A wire network of five cells at flux 1/4 per square

· 1 1 2
· 3 4 ·
5 5 · ·

Equal digits mark the unit squares of one cell, and thin wires follow the cells' outlines. With f = 1/4 flux quanta per square, bound the lowest eigenvalue λ of (−i d/ds − a)², where a is the vector potential along a wire and junctions are Kirchhoff. In a superconductor, λ sets the Little–Parks shift of Tc.

Bounds are rounded outwards (lower ones down, upper ones up). Percentages come from the printed bounds.

From the picture's lower left corner, the junctions are at A(3, 3), B(1, 2), C(2, 2), D(3, 2), E(1, 1), F(2, 1). A ring of length P whose flux is δ from an integer costs at least (2πδ/P)². Share out each wire's kinetic energy among rings:

cells enclosed | wires | P | flux | level | share | share×level ≥
1 | AB AD BC CD | 6 | 1/2 | π²/36 | 3/10 | 0.082
2 | AD AD′ | 4 | 1/4 | π²/64 | 3/5 | 0.092
3 | BC BE CF EF | 4 | 1/4 | π²/64 | 3/10 | 0.046
4 | CD CF DF | 4 | 1/4 | π²/64 | 3/10 | 0.046
5 | EF EF′ | 6 | 1/2 | π²/36 | 2/5 | 0.109
3, 4 | BC BE CD DF EF | 6 | 1/2 | π²/36 | 1/5 | 0.054
1, 2, 3, 4 | AB AD′ BE DF EF | 10 | 5/4 | π²/400 | 1/10 | 0.002
1, 2, 3, 5 | AB AD′ BE CD CF EF′ | 14 | 3/2 | π²/196 | 1/5 | 0.010
1, 3, 4, 5 | AB AD BE DF EF′ | 12 | 3/2 | π²/144 | 1/10 | 0.006
1, 2, 3, 4, 5 | AB AD′ BE DF EF′ | 14 | 7/4 | π²/784 | 1/10 | 0.001

No wire's shares may exceed 1 in all, and each wire collects share×level from every ring through it. The phase θ is for later.

wire | cells beside it | ℓ | θ = 2πf∫x dy | share used | cost per probability
AB | 1 | 3 | −π/2 | 4/5 | 0.082 + 0.002 + 0.010 + 0.006 + 0.001 = 0.101
AD | 1, 2 | 1 | −3π/2 | 1 | 0.082 + 0.092 + 0.006 = 0.180
AD′ | 2 | 3 | −2π | 1 | 0.092 + 0.002 + 0.010 + 0.001 = 0.105
BC | 1, 3 | 1 | 0 | 4/5 | 0.082 + 0.046 + 0.054 = 0.182
BE | 3 | 1 | −π/2 | 1 | 0.046 + 0.054 + 0.002 + 0.010 + 0.006 + 0.001 = 0.119
CD | 1, 4 | 1 | 0 | 1 | 0.082 + 0.046 + 0.054 + 0.010 = 0.192
CF | 3, 4 | 1 | −π | 4/5 | 0.046 + 0.046 + 0.010 = 0.102
DF | 4 | 2 | −3π/2 | 4/5 | 0.046 + 0.054 + 0.002 + 0.006 + 0.001 = 0.109
EF | 3, 5 | 1 | 0 | 1 | 0.046 + 0.109 + 0.054 + 0.002 = 0.211
EF′ | 5 | 5 | π | 4/5 | 0.109 + 0.010 + 0.006 + 0.001 = 0.126

The cheapest wire bounds the whole, so λ ≥ 0.101, set by AB. From above, London's trial state has constant modulus. If its phase winds (1, 0, 0, 0, 1) times around the cells, its loop currents 2πj obey Kirchhoff's equations, with lengths as resistances and winding − flux as the source:

6j₁ − j₂ − j₃ − j₄ = 1 − 1/2
−j₁ + 4j₂ = −1/4
−j₁ + 4j₃ − j₄ − j₅ = −1/4
−j₁ − j₃ + 4j₄ = −1/4
−j₃ + 6j₅ = 1 − 1/2

Thus j ≈ (0.058266, −0.047933, −0.043628, −0.058840, 0.076062), and Σj×(right side) ≈ 0.10476. Times 4π², over the total length 19, this gives λ ≤ 0.2177. The windings (1, 0, 0, 0, 0) give the next-lowest value, 0.2654.

Solving on each wire gives an exact count. The levels below k² number Σ⌊kℓ/π⌋ plus the negative pivots of the Hermitian matrix with diagonal Σ cot kℓ and off-diagonals −Σexp(iθ)/sin kℓ.

Here every kℓ is below π, so only the pivots count.

k | pivots, A to F | count
0.4527 | 2.49, 3.91, 4.83, 1.68, 1.51, 0.0035 | 0
0.4528 | 2.49, 3.91, 4.83, 1.68, 1.51, −0.0014 | 1

The count gives 0.204937 ≤ λ ≤ 0.205028. The rings reach 49% of that upper bound, and London's exceeds it by 6.2%.

The three methods at this and other fields:

flux f | rings' bound, best shares | λ | London's bound | windings
1/20 | 0.0122 | 0.0191 to 0.0192 | 0.0193 | (0, 0, 0, 0, 0)
1/10 | 0.0489 | 0.0752 to 0.0753 | 0.0771 | (0, 0, 0, 0, 0)
1/5 | 0.0877 | 0.194 to 0.195 | 0.218 | (1, 0, 0, 0, 0)
1/4 | 0.109 | 0.204937 to 0.205028 | 0.218 | (1, 0, 0, 0, 1)
3/10 | 0.106 | 0.190 to 0.191 | 0.213 | (1, 0, 0, 0, 1)
2/5 | 0.0547 | 0.180 to 0.181 | 0.318 | (1, 0, 0, 0, 1)
1/2 | 0.0925 | 0.159 to 0.160 | 0.348 | (1, 0, 1, 0, 1)